Thermal magnetization of the spin-½ anisotropic XY ferromagnet in a field on the Lieb lattice with two types of bond at T = 12

The infinite Lieb lattice has sites A, B and C in each cell (x,y). With a bare letter meaning cell 0, the bonds of type 1 are the translates of A–B and A–B(−1,0); those of type 2 are the translates of A–C and A–C(0,−1). Each site has Pauli matrices X, Y, Z, and H is the sum of −2 XᵢXⱼ − YᵢYⱼ over bonds of type 1, −(1/2) XᵢXⱼ − (1/4) YᵢYⱼ over bonds of type 2 and −2 Zᵢ over sites. Bound ⟨Z₁⟩, where spin 1 is on A, in any equilibrium state at temperature T = 12 that has all of H's symmetries.

Bounds are rounded outwards (lower ones down, upper ones up), unless marked "about". Gaps come from the printed numbers.

In equilibrium no local operator a can lower the free energy, which gives the energy–entropy balance ⟨a†[H,a]⟩/T ≥ ⟨a†a⟩ ln(⟨a†a⟩/⟨aa†⟩). The right side is convex, and so at least its tangent (1 + t)⟨a†a⟩ − c⟨aa†⟩ whenever c ≥ eᵗ.

Number the nearby sites 2 = B, 3 = B(−1,0), 4 = C, 5 = C(0,−1), 6 = A(1,0). Then [H, X₁] = 2iZ₁Y₂ + 2iZ₁Y₃ + (1/2)iZ₁Y₄ + (1/2)iZ₁Y₅ − 4iY₁ and [H, Z₁] = 4iY₁X₂ − 2iX₁Y₂ + 4iY₁X₃ − 2iX₁Y₃ + iY₁X₄ − (1/2)iX₁Y₄ + iY₁X₅ − (1/2)iX₁Y₅, and so on. Symmetry, with complex conjugation, reduces the averages needed below to m₁ = ⟨Z₁⟩, m₂ = ⟨X₁X₂⟩, m₃ = ⟨Y₁Y₂⟩, m₄ = ⟨Y₁Y₄⟩, m₅ = ⟨X₁X₄⟩, m₆ = ⟨Z₁Z₂⟩, m₇ = ⟨Y₁Y₆⟩, m₈ = ⟨X₁X₆⟩, m₉ = ⟨Y₂Y₃⟩, m₁₀ = ⟨Y₂Y₄⟩, m₁₁ = ⟨X₂X₃⟩, m₁₂ = ⟨X₂X₄⟩ and m₁₃ = ⟨Z₂⟩. Each inequality is scaled to whole numbers.

For a lower bound:
a = X₁ + iY₁ has ⟨a†a⟩ = 2 − 2m₁, ⟨aa†⟩ = 2 + 2m₁ and ⟨a†[H,a]⟩ = −8 + 8m₁ + 8m₂ + 4m₃ + m₄ + 2m₅, and with t = 0, c = 1 gives −8 + 56m₁ + 8m₂ + 4m₃ + m₄ + 2m₅ ≥ 0.
a = X₂ − X₁ − iY₁Z₂ + iZ₁Y₂ has ⟨a†a⟩ = 4 − 4m₂ − 4m₃ − 4m₆, ⟨aa†⟩ = 4 − 4m₂ + 4m₃ + 4m₆ and ⟨a†[H,a]⟩ = −8 + 24m₂ + 16m₃ + 2m₄ + 4m₅ + 8m₆ − 4m₇ − 8m₈ − 4m₉ − 2m₁₀ − 8m₁₁ − 4m₁₂, and with t = −1/8, c = 23/26 gives −49 + 153m₂ + 653m₃ + 13m₄ + 26m₅ + 601m₆ − 26m₇ − 52m₈ − 26m₉ − 13m₁₀ − 52m₁₁ − 26m₁₂ ≥ 0.
a = −iY₂ − X₁Z₂ has ⟨a†a⟩ = 2 + 2m₂, ⟨aa†⟩ = 2 − 2m₂ and ⟨a†[H,a]⟩ = 8 + 4m₁ + 16m₂ + 4m₃ + m₄ + 8m₈ + 4m₁₃, and with t = 1/2, c = 5/3 gives 12 + 4m₁ − 60m₂ + 4m₃ + m₄ + 8m₈ + 4m₁₃ ≥ 0.
a = Z₂ + iX₁Y₂ − iY₁X₂ − Z₁ has ⟨a†a⟩ = 4 + 4m₂ + 4m₃ − 4m₆, ⟨aa†⟩ = 4 − 4m₂ − 4m₃ − 4m₆ and ⟨a†[H,a]⟩ = 24 + 40m₂ + 32m₃ + 2m₄ + 4m₅ − 24m₆ + 4m₇ + 8m₈ + 4m₉ + 2m₁₀ + 8m₁₁ + 4m₁₂, and with t = 1, c = 11/4 gives 30 − 94m₂ − 98m₃ + m₄ + 2m₅ − 30m₆ + 2m₇ + 4m₈ + 2m₉ + m₁₀ + 4m₁₁ + 2m₁₂ ≥ 0.
Added with weights 261, 1, 11, 17, these make −1495 + 14660m₁ − 17m₂ + 75m₃ + 302m₄ + 582m₅ + 91m₆ + 8m₇ + 104m₈ + 8m₉ + 4m₁₀ + 16m₁₁ + 8m₁₂ + 44m₁₃ ≥ 0. As no m exceeds 1 in size, m₁ ≥ 59/3665, about 0.016.

For an upper bound:
a = X₁ − iY₁ has ⟨a†a⟩ = 2 + 2m₁, ⟨aa†⟩ = 2 − 2m₁ and ⟨a†[H,a]⟩ = 8 + 8m₁ + 8m₂ + 4m₃ + m₄ + 2m₅, and with t = 1/2, c = 5/3 gives 12 − 68m₁ + 8m₂ + 4m₃ + m₄ + 2m₅ ≥ 0.
a = Z₂ + iX₁Y₂ − iY₁X₂ − Z₁ has ⟨a†a⟩ = 4 + 4m₂ + 4m₃ − 4m₆, ⟨aa†⟩ = 4 − 4m₂ − 4m₃ − 4m₆ and ⟨a†[H,a]⟩ = 24 + 40m₂ + 32m₃ + 2m₄ + 4m₅ − 24m₆ + 4m₇ + 8m₈ + 4m₉ + 2m₁₀ + 8m₁₁ + 4m₁₂, and with t = 1, c = 11/4 gives 30 − 94m₂ − 98m₃ + m₄ + 2m₅ − 30m₆ + 2m₇ + 4m₈ + 2m₉ + m₁₀ + 4m₁₁ + 2m₁₂ ≥ 0.
Added with weights 20, 1, these make 270 − 1360m₁ + 66m₂ − 18m₃ + 21m₄ + 42m₅ − 30m₆ + 2m₇ + 4m₈ + 2m₉ + m₁₀ + 4m₁₁ + 2m₁₂ ≥ 0. As no m exceeds 1 in size, m₁ ≤ 231/680, about 0.340.

Imposing this for every a on k connected sites, at 12 equally spaced t up to ±0.6875, with stationarity and positive density matrices on k + 1 sites, is a semidefinite program. Gaps are relative to the last interval's midpoint, 0.159.
k | shapes of k sites | unknown averages | m₁ ≥ | m₁ ≤ | gap | time
1 | 3 | 9 | −0.100 | 0.338 | 275% | 0.2 s
2 | 2 | 51 | 0.121 | 0.198 | 48% | 0.4 s
3 | 5 | 243 | 0.136 | 0.182 | 29% | 9 s

At k = 3, the range is [−1.000, 1.000] without the balance inequalities, [0.136, 0.256] with only the negative t, [0.118, 0.183] with only the positive t, and [0.135, 0.184] with four t up to ±0.5625. Leaving out stationarity gives [0.131, 0.189]. At other temperatures, with the t spaced to suit, it is [0.040, 0.044] at T = 48, [0.076, 0.089] at T = 24, [0.211, 0.356] at T = 6 and [0.241, 0.576] at T = 3.